8 + 2 unequal charges on the sphere S² with the long-range repulsion −r

10 classical particles lie on the unit sphere in ℝ³: 8 of kind A with charge q = 1 and 2 of kind B with charge q = 3. A pair at chord distance r has the energy qq′ times −r. Enclose the lowest total energy E₀.

Bounds are rounded outwards (lower ones down, upper ones up). Unless stated otherwise, gaps come from the printed bounds.

With t = x·y = 1 − r²/2, two unit charges have f(t) = −(2 − 2t)^(1/2). The zonal polynomials of S² are P₁ = t, P₂ = (3t² − 1)/2, P₃ = (5t³ − 3t)/2, P₄ = (35t⁴ − 30t² + 3)/8, … By the addition theorem, Σ_ij z_i z_j P_k(t_ij) ≥ 0 for any weights z.

First take z = q. Then any h = Σ c_k P_k ≤ f with c₁, c₂, … ≥ 0 gives E₀ ≥ [196c₀ − 26h(1)]/2, as Σq = 14 and Σq² = 26. That is the Delsarte–Yudin problem for M = 98/13 ≈ 7.538 equal particles. If their low multipoles vanished, a particle's partners would have Σ t^j = M⟨t^j⟩ − 1, with the uniform average ⟨t^j⟩, that is −1, 1.5128, −1, 0.5077, … The best h of degree m touches f at the nodes t of their Gauss or Radau rule, with weights w, and proves 13 Σ w f. The table uses the unrounded t and w.
m | t (w) | f(t) | lower bound
1 | −0.153 (6.54) | −1.519 | −129.08
2 | −1 (1.47), 0.093 (5.07) | −2.000, −1.347 | −126.979
3 | −0.757 (2.38), 0.192 (4.16) | −1.874, −1.272 | −126.700

A single h touches f at the same t for all pairs, whatever their charges. Instead give pairs of the kinds a and b their own h_ab = c_ab + Σ G_k[a, b] P_k ≤ f. If the matrices G_k are positive semidefinite, each multipole term T_k = ½ Σ_ij q_i q_j G_k[a_i, a_j] P_k(t_ij) is nonnegative, and E is a constant plus Σ_pairs qq′(f − h_ab) + Σ T_k. A certificate of degree 4, checked in interval arithmetic, is
h_AA = −1.34321 + 0.7755 P₁ + 0.1551 P₂ + 0.0495 P₃ + 0.0131 P₄
h_AB = −1.36413 + 0.723 P₁ + 0.0975 P₂ + 0.0081 P₃ − 0.004 P₄
h_BB = −1.38848 + 0.6741 P₁ + 0.0613 P₂ + 0.0014 P₃ + 0.0013 P₄
The G_k pass an exact positivity test, with determinants 3.6×10⁻⁵, 1.4×10⁻⁶, 3.7×10⁻⁶, 1.0×10⁻⁶. The constant is qq′c_ab for each pair, less ½q² Σ_k G_k[a, a] for each particle:
E₀ ≥ 28 × (−1.34321) + 48 × (−1.36413) + 9 × (−1.38848) − 4 × 0.9932 − 9 × 0.7381 = −126.20014.

Semidefinite programs give the best certificates. The middle columns are the dual optimum's nearest shell with at least 0.05 partners, as t (partners), and are uncertified.
degree | A around A | A around B | B around B | lower bound | seconds
1 | 0.008 (7) | −0.193 (8) | −0.435 (1) | −128.84 | 0.07
2 | 0.333 (5.41) | −0.01 (6.34) | −0.389 (1) | −126.690 | 0.07
4 | 0.547 (3.61) | 0.076 (5.04) | −0.303 (1) | −126.1948 | 0.1
5 | 0.572 (3.32) | 0.088 (4.66) | −0.259 (1) | −126.1692 | 0.1
9 | 0.574 (3.29) | 0.085 (4.68) | −0.257 (1) | −126.1688 | 0.3
16 | 0.574 (3.29) | 0.087 (4.67) | −0.259 (1) | −126.1687 | 0.5

The best of 800 numerical descents (point group Cs) has its nearest pairs in these ranges (up to four in a row).
pairs | t (partners) | energy of all such pairs
A around A | 0.64 to 0.48 (2.75), 0.4 (0.5), 0.23 (0.25), −0.01 (0.5) | −37.0414
A around B | 0.16 to 0.12 (3.5), 0.01 (1), −0.39 (0.5), −0.59 (1) | −74.5220
B around B | −0.31 (1) | −14.5887
So −126.1687 ≤ E₀ ≤ −126.1521. Relative to the correlation energy (the 12.82 saved over random positions), the gap is 4.3% with a single h of degree 3, and with matrices 21% at degree 1, 4.2% at 2, 0.33% at 4, 0.13% at 5, 0.13% at 9 and 0.13% at 16.

From unrounded values, the last gap comes from f − h on AA pairs (27%), T₅ (25%), f − h on AB pairs (22%), T₄ (7%) and other terms, each no larger (19% in all). In the degree-16 certificate, the top eigenvectors of G₁, G₂, …, times the charges, weight a B 2.79, 1.86, 0.45, −0.94 times as much as an A, against the charge ratio 3.